Is there a complete gap above band 1 of a hexagonal lattice with plane group p31m?

An atom in the infinite continuum has H = −∇² + V with

V = −2 [cos(2x − y) + cos(x − 2y) + cos(x + y)] + 2 [sin(2x − y) − sin(x − 2y) − sin(x + y)] − 2.5 [cos 2x + cos 2y + cos(2x − 2y)].

The coordinates are the phases bᵢ·r of the cell's reciprocal basis, so ∇² = ∂x² + ∂x∂y + ∂y², with energies in units of ħ²b₁²/2m. Reciprocal vectors G = (h, j) have integer entries, and |G|² = h² + hj + j². Bound Δ = min E₂(k) − max E₁(k), over the whole Brillouin zone of the primitive cell.

Bounds are rounded outwards (lower ones down, upper ones up), and squared distances are rounded up. Percentages and bounds on Δ come from the printed numbers, unless marked “before rounding” or “by slope”.

Term by term V ≥ −(2×3 + 2×3 + 2.5×3) = −19.5, and subdividing the cell proves V ≥ v = −13.6. Treated as separate oscillators (uncertified), the wells give Δ ≈ 4.9.

well at (in units of π) | per primitive cell | V | curvatures κ | quanta √(2κ) | lowest level
(0, 0) | 1 | −13.5 | 24.0, 24.0 | 6.93, 6.93 | −6.6
(0, 0.90) | 3 | −6.8 | 8.28, 18.6 | 4.07, 6.10 | −1.7
(2/3, 4/3) | 2 | −2.3 | 1.50, 1.50 | 1.73, 1.73 | −0.6

Symmetry and time reversal leave 1/12 of the zone, a triangle with corners Γ = (0, 0), M = (1/2, 0) and K = (1/3, 1/3), where |k|² ≤ 1/3. Plane waves up to a cutoff give upper bounds. On the rest H(k) ≥ d(G) = (|G| − |k|max)² − 13.6. If every d exceeds −2.3, subtracting Σ V|G⟩⟨G|V/(d + 2.3) over them (Schur) gives a lower matrix, whose levels below −2.3 are lower bounds at every k. Where a coarse search puts the edges, the two matrices give:

G² up to | waves | least d | E₁ at K | E₂ at Γ
3 | 13 | (√4 − 0.577)² − 13.6 ≈ −11.6 | ≤ −3.86, no lower bound | ≤ −1.29, no lower bound
4 | 19 | (√7 − 0.577)² − 13.6 ≈ −9.3 | ≤ −5.00, no lower bound | ≤ −1.81, no lower bound
13 | 55 | (√16 − 0.577)² − 13.6 ≈ −1.9 | [−24.76, −6.85] | [−19.79, −2.42]
27 | 97 | (√28 − 0.577)² − 13.6 ≈ 8.6 | [−7.096, −7.047] | [−2.4417, −2.4390]
49 | 187 | (√52 − 0.577)² − 13.6 ≈ 30.4 | [−7.06602, −7.06585] | [−2.44011, −2.44010]

With 187 waves, the symmetry points and corners show that Δ ≤ −2.44 + 7.07 = 4.63:

k | levels for V = 0 | E₁ | E₂
Γ | 0, 1 (×6) | [−7.07, −7.06] | [−2.45, −2.44]
M | 1/4 (×2) | [−7.07, −7.06] | [−2.39, −2.38]
K | 1/3 (×3) | [−7.07, −7.06] | [−2.36, −2.35]

In between, use that H(k) − |k|² is affine in k. Cut the domain into six cells and freeze the lowest state of each centre. Its energy is at least E₁ and convex in k, so the corners prove E₁ ≤ −7.03:

corners | top Ritz value there
Γ, (1/4, 0), (1/12, 1/12) | −7.04, −7.04, −7.06
(1/12, 1/12), (1/4, 0), (1/6, 1/6) | −7.05, −7.05, −7.05
(1/6, 1/6), (1/3, 1/12), K | −7.04, −7.05, −7.03
(1/4, 0), (1/3, 1/12), (1/6, 1/6) | −7.05, −7.05, −7.05
(1/4, 0), M, (1/3, 1/12) | −7.04, −7.04, −7.06
(1/3, 1/12), M, K | −7.05, −7.04, −7.03

For E₂, cut the domain afresh, and in each cell add to the lower matrix a large multiple of the projector on the centre's lowest state. That has rank one, so the least eigenvalue μ is still at most E₂. For any point c, μ − |k − c|² is concave in k, so its least value at the corners bounds the whole cell. With rounded entries this gives E₂ ≥ −2.46:

corners | μ there | c | squared distance to c | least difference
Γ, (1/8, 0), (1/24, 1/24) | −2.45, −2.44, −2.44 | (0.02, 0) | 0.01, 0.02, 0.01 | −2.46
(1/24, 1/24), (1/8, 0), (1/12, 1/12) | −2.44, −2.44, −2.44 | (0.08, 0.04) | 0.01, 0.01, 0.01 | −2.45
(1/12, 1/12), (1/4, 0), (1/6, 1/6) | −2.44, −2.43, −2.42 | (0.13, 0.06) | 0.01, 0.02, 0.02 | −2.45
(1/8, 0), (1/4, 0), (1/12, 1/12) | −2.44, −2.43, −2.44 | (0.13, 0.04) | 0.01, 0.02, 0.01 | −2.45
(1/6, 1/6), M, K | −2.42, −2.39, −2.36 | (0.27, 0.11) | 0.01, 0.04, 0.07 | −2.43
(1/4, 0), M, (1/6, 1/6) | −2.43, −2.39, −2.42 | (0.27, 0.04) | 0.01, 0.05, 0.02 | −2.44

Conversely, E₁ ≥ −7.06600 at Γ and E₂ ≤ −2.44010 there too, so Δ ≤ 4.62590. The slack is the distance to that, as a share of its size. Now bisect the worst cell repeatedly, each half keeping its parent's bound if that is better. Here the corner values and distances aren't rounded. For comparison, the last column uses only that √(E + 13.6) has slope at most 1 in k, with at least as many cells.

cells | max E₁ ≤ | min E₂ ≥ | Δ ≥ | slack | time | Δ ≥, by slope
1 + 1 | −6.94 | −2.49 | 4.45 | 3.8% | 0.1 s | 0.56
6 + 6 | −7.038 | −2.442 | 4.596 | 0.65% | 0.7 s | 2.71
24 + 24 | −7.0589 | −2.4402 | 4.6187 | 0.16% | 2.7 s | 3.68
100 + 24 | −7.0641 | −2.4402 | 4.6239 | 0.043% | 4.3 s | 4.17
400 + 24 | −7.06545 | −2.44011 | 4.62534 | 0.012% | 9.5 s | 4.42

So 4.62534 ≤ Δ ≤ 4.62590, and the gap is complete. Before rounding, the cutoff's uncertainty in the two levels behind the upper bound makes up 17% of this interval. Discarding the cells whose bounds rule them out puts the minimum within 0.0046 of Γ, up to symmetry. The oscillator estimate is about 1.1 times the gap.

The same proof at other depths gives:

V scaled by | max E₁ | min E₂ | Δ
0.25 | [−0.48, −0.47] | [−0.04, −0.02] | [0.43, 0.46]
0.5 | [−2.37, −2.36] | [−0.72, −0.71] | [1.64, 1.66]
0.75 | [−4.63, −4.61] | [−1.52, −1.51] | [3.09, 3.12]
1 | [−7.06600, −7.06545] | [−2.44011, −2.44010] | [4.62534, 4.62590]